²⁴Ne in the d5/2–s1/2 shell model with a surface delta force, spin 1

²⁴Ne is modelled as two protons and six neutrons outside an inert ¹⁶O core, in the finite basis of the orbits 0d5/2 and 1s1/2 at ε = 0 and 0.9 MeV. They interact only through the surface delta force −4πA δ(Ω₁₂), with all radial integrals set to 1 and A = 1.2 MeV for pairs of isospin 0 and 1 MeV for isospin 1. Bound E, the lowest of the 12 levels with spin I = 1.

Bounds are rounded outwards (lower ones down, upper ones up). Gaps come from the printed numbers.

Diagonal elements of the interaction V, in MeV:
d5/2–d5/2, J = 0…5: −3.00, −1.95, −0.69, −1.10, −0.29, −1.71
d5/2–s1/2, J = 2, 3: −0.96, −2.40 (T = 0) and −1.20, 0 (T = 1)
s1/2–s1/2, J = 0, 1: −1.00, −1.20
Between J = 0 pairs in d5/2, s1/2, V ≈ [−3.00, −1.73; −1.73, −1.00].

Average over all determinants of protons (d5/2)², neutrons (d5/2)⁶. Pair counts times means of the unrounded V, isospin 0 then 1, are 7·(−1.543) + 21·(−0.600) for d5/2–d5/2. With Σε = 0, this centroid, taken without regard to spin, is −23.40.

H is the sum over 28 pairs of V + (ε₁ + ε₂)/7, whose lowest eigenvalues, with their (J, T), are at least −3.939 (0, 1), −3.383 (3, 0), −2.956 (1, 0) and −1.806 (2, 1). So E ≥ 28·(−3.939) ≥ −110.30. By Yang's bound one pair state holds at most 8·10/(2·16) = 5/2 pairs, so filling the multiplets gives E ≥ (15/2)·(−3.939) + (35/2)·(−3.383) + 3·(−2.956) ≥ −97.62.

Minimizing ⟨H⟩ over two-body density matrices that obey necessary conditions gives a lower bound. Coupled to good angular momentum, the matrix has 16 entries, with ⟨I²⟩ = 2 (which fixes the spin only on average) and ⟨T²⟩ ≥ 6. D, Q and G require ⟨O†O⟩ ≥ 0 for O = aa, a†a† and a†a, and T1 and T2 require ⟨O†O + OO†⟩ ≥ 0 for a†a†a† and a†a†a, in blocks labelled by the rank and isospin of O. Where a row's optimum clearly violates a block not yet imposed, one is named. The last row gives up isospin averaging, to fix exactly Z = 2 valence protons.
conditions | blocks, largest size | E ≥ | gap | violated eigenvalue | time
D | 8, 2 | −72.48 | 1196% | G(1, 0): −5.7 | 10 ms
DQ | 16, 2 | −69.71 | 1126% | G(1, 0): −3.0 | 10 ms
DG | 20, 3 | −39.64 | 375% | Q(3, 0): −0.0091 | 20 ms
DQG | 28, 3 | −39.59 | 373% | T2(3/2, 1/2): −0.31 | 20 ms
+T1 | 40, 6 | −33.27 | 215% | T2(3/2, 1/2): −0.094 | 50 ms
+T2 | 55, 18 | −32.28 | 191% | – | 0.1 s
+sharp Z | 62, 36 | −30.79 | 153% | – | 0.3 s
From above, diagonalization (100 states, 80 ms) gives −24.66. So −30.79 ≤ E ≤ −24.66 MeV, with the lower bound from the +sharp Z row, whose own certificate isn't printed. Gaps to that upper bound are shares of 4.00 MeV, the depth of V's lowest eigenvalue.

In the trial state, the DQG certificate's squares make up its gap of 14.93 MeV (G 75%, Q 17%, D 8%). Of its 12 G blocks, these matter most. Listed, from unrounded values, are the lowest eigenvalue at the DQ optimum, the MeV lost if the block is dropped, its squares' value in the trial state, and the main transitions in its leading square.
block | eigenvalue | loss | value | transitions
(3, 0) | −1.69 | 5.7 | 3.35 | 39% d5/2→s1/2, 39% s1/2→d5/2, 22% d5/2→d5/2
(1, 0) | −3.00 | 1.4 | 0.38 | 59% d5/2→d5/2, 41% s1/2→s1/2
(2, 1) | −0.23 | 0.35 | 2.30 | 35% d5/2→s1/2, 35% s1/2→d5/2, 30% d5/2→d5/2
(1, 1) | −0.74 | 0.34 | 1.79 | 52% d5/2→d5/2, 48% s1/2→s1/2
(3, 1) | −0.24 | 0.34 | 3.11 | 50% d5/2→d5/2, 25% d5/2→s1/2, 25% s1/2→d5/2
(5, 0) | −0.89 | 0.0062 | 0.19 | 100% d5/2→d5/2

The orbits' occupations (uncertified), and the number of pairs in the fullest J = 0 isotriplet:
optimum | d5/2 | s1/2 | pairs
DQ | 6.00 | 2.00 | 15.20
DQG | 6.00 | 2.00 | 2.42
+T1 | 6.52 | 1.48 | 2.56
+T2 | 6.76 | 1.24 | 2.23
diagonalization | 6.70 | 1.30 | 1.06

The lowest level of each of these spins, with the same H, has these two lower bounds and upper bound:
I | DQG | +T2, proton number fixed exactly | E ≤
0 | −39.74 | −31.01 | −30.68
1 | −39.59 | −30.79 | −24.66
2 | −39.27 | −30.27 | −29.01
3 | −38.76 | −29.47 | −27.02
4 | −38.03 | −28.36 | −26.95
5 | −37.05 | −26.94 | −25.08
6 | −35.76 | −25.22 | −23.87
These figures can't order I = 1 against I = 0. Above the I = 0 level, I = 2 lies at 0.41 to 2.00, I = 3 lies at 1.21 to 3.99 and I = 4 lies at 2.32 to 4.06 MeV, and I = 5 and 6 lie above it too. A mixture of the I = 0 and 6 trial states has the same ⟨I²⟩ as I = 1 and an energy of at most −30.35, so no further positivity condition could lift that spin's bound above that energy.